Relaxation rate of a kinetically constrained three-state chain

In equilibrium the sites of an infinite chain independently hold 0, 1 or 2, with probabilities 1/2, 1/4 and 1/4. Site i is redrawn at rate 1 in the surroundings ·1 and at rate 2 in the surroundings ·0 (the dot is site i), and is frozen otherwise. Bound the generator's gap Δ.

All bounds are rounded outwards (lower ones down, upper ones up). The percentage width comes from the printed bounds.

Minus the generator is H = Σhᵢ, where hᵢ = g(1 − average over site i), and the rate g depends on the context, which is written with a dot for that site. A site with 1 on its right is always mobile, so that string can spread to free any site, and only constants are invariant.

On 2 free sites (in parentheses) between fixed ones, the nonzero blocks of H are
(00,01,02,10,11,12,20,21,22)0: [[8,−2,−2,−2,0,0,−2,0,0], [−4,8,−2,0,−1,0,0,−1,0], [−4,−2,6,0,0,0,0,0,0], [−4,0,0,10,−2,−2,−2,0,0], [0,−2,0,−4,9,−2,0,−1,0], [0,0,0,−4,−2,6,0,0,0], [−4,0,0,−2,0,0,10,−2,−2], [0,−2,0,0,−1,0,−4,9,−2], [0,0,0,0,0,0,−4,−2,6]]/4, characteristic polynomial x(x − 2)²(2x³ − 14x² + 29x − 16)², eigenvalues 0, 0.875 (×2), 2 (×2), 2.57 (×2), 3.55 (×2)
(00,01,02,10,11,12,20,21,22)1: [[6,−1,−1,−2,0,0,−2,0,0], [−2,5,−1,0,−1,0,0,−1,0], [−2,−1,3,0,0,0,0,0,0], [−4,0,0,8,−1,−1,−2,0,0], [0,−2,0,−2,6,−1,0,−1,0], [0,0,0,−2,−1,3,0,0,0], [−4,0,0,−2,0,0,8,−1,−1], [0,−2,0,0,−1,0,−2,6,−1], [0,0,0,0,0,0,−2,−1,3]]/4, characteristic polynomial x(x − 1)²(4x³ − 20x² + 29x − 11)², eigenvalues 0, 0.593 (×2), 1 (×2), 1.74 (×2), 2.67 (×2)
(00,10,20)2: [[2,−1,−1], [−2,3,−1], [−2,−1,3]]/2, eigenvalues 0, 2 (×2)
(01,11,21)2: [[2,−1,−1], [−2,3,−1], [−2,−1,3]]/4, eigenvalues 0, 1 (×2)

A short certificate, checked exactly, is M = 0.6{h₁,h₂} + 0.4{h₂,h₃} + {h₁,h₃} + ΣᵢΣ_P aᵢ(P) g(P) Pᵢ ≥ 0, where h = Σg(P) P, with one projector P for each context:
context | g | a₁, a₂, a₃ | g − Σa
·0 | 2 | 0.53, 0.95, 0.37 | 0.15
·1 | 1 | 0.2, 0.46, 0.19 | 0.15
The anticommutators have total weight 1 at each distance up to 2, as in H², and farther terms commute and have products ≥ 0. So the translates of M add up to at most H² − 0.15H, and Δ ≥ 0.15.

Upper bounds. A test function Σₓe^(ikx)uₓ gives Δ ≤ f/S, its Dirichlet form over its variance, per site. Below, [w] is 1 where the string w occurs and 0 elsewhere. For u = [222] at k = 0, f sums probability × rate × |change|² over one direction of each move that contributes: 22(2→0)0 1/128 × 1 × 1; 22(2→0)1 1/256 × 1/2 × 1; 22(2→1)0 1/128 × 1/2 × 1; 22(2→1)1 1/256 × 1/4 × 1. S is the Fourier sum of the covariances at all distances. The best few distinct bounds from each length of string, with k the best multiple of π/2 or π/3 for each u:
u | mean | covariance at distance 0, 1, … | k | S | f | Δ ≤
[0] | 1/2 | 1/4 | 0 | 1/4 | 5/16 | 5/4
[02] | 1/8 | 7/64, −1/64 | π | 9/64 | 15/128 | 5/6
[22] | 1/16 | 15/256, 3/256 | 0 | 21/256 | 15/256 | 5/7
[022] | 1/32 | 31/1024, −1/1024, −1/1024 | π/2 | 33/1024 | 15/512 | 10/11
[222] | 1/64 | 63/4096, 15/4096, 3/4096 | 0 | 99/4096 | 15/1024 | 20/33
Optimizing u on 1, 2, 3, 4, 5 sites (2, 6, 18, 54, 162 parameters, 0.1 s) gives Δ ≤ 5/4, 0.688, 0.513, 0.434, 0.390.

Lower bounds. Let εₘ be the least nonzero level of m consecutive terms with the worst fixed boundary. Terms more than 1 apart commute, so their products are ≥ 0, and ‖h‖ ≤ 2. Squaring the block and adding its translates, as Knabe did, then gives Δ ≥ (mεₘ − 2)/(m − 1), which no length below makes positive. Gosset and Mozgunov's weights j(m + 1 − j) on the terms give (35/32)(ε₅ − 2/7) at m = 5. More flexibly, a semidefinite program makes Σᵢⱼhᵢhⱼ/(m − |i − j|) − γΣhᵢ/m + Y⊗1 − 1⊗Y ≥ 0 on the block, where Y acts on the excited states of m − 1 terms, within each class of strings that they connect. Over all translates Y cancels and only distant products are missing, so H² ≥ γH and Δ ≥ γ.
m | largest matrix | εₘ ≥ | that boundary | Gosset–Mozgunov | unknowns in Y | γ | seconds
2 | 9 | 0.5931 | …1 | none | 6 | fails (≈ −0.045) | 0.01
3 | 27 | 0.4698 | …1 | none | 78 | 0.242 | 0.06
4 | 81 | 0.4096 | …1 | 2/175 | 780 | 0.269 | 0.4
5 | 243 | 0.3752 | …1 | 0.0978 | 7260 | 0.276 | 75

What mattered at m = 4. Each version of that inequality is limited by a worst block state (uncertified), whose products at distance 0, 1, … add up to about the best γ, in units of its energy. With Y = 0 it has 13, 32, 33, 22% of its energy on successive terms (averaged over degenerate states), whereas Y forces equal shares.
version | % of its energy in the leading contexts | products by distance | γ
Y = 0 | ·0: 51, ·1: 49 | 1.5148, −1.4953, 0.0576, 0.0023 | 0.0793
no products beyond distance 1 | ·0: 66, ·1: 34 | 1.664, −1.555 | 0.108
full | ·0: 65, ·1: 35 | 1.648, −1.451, 0.066, 0.006 | 0.269

So 0.276 ≤ Δ ≤ 0.390, a width of 29% of the upper bound.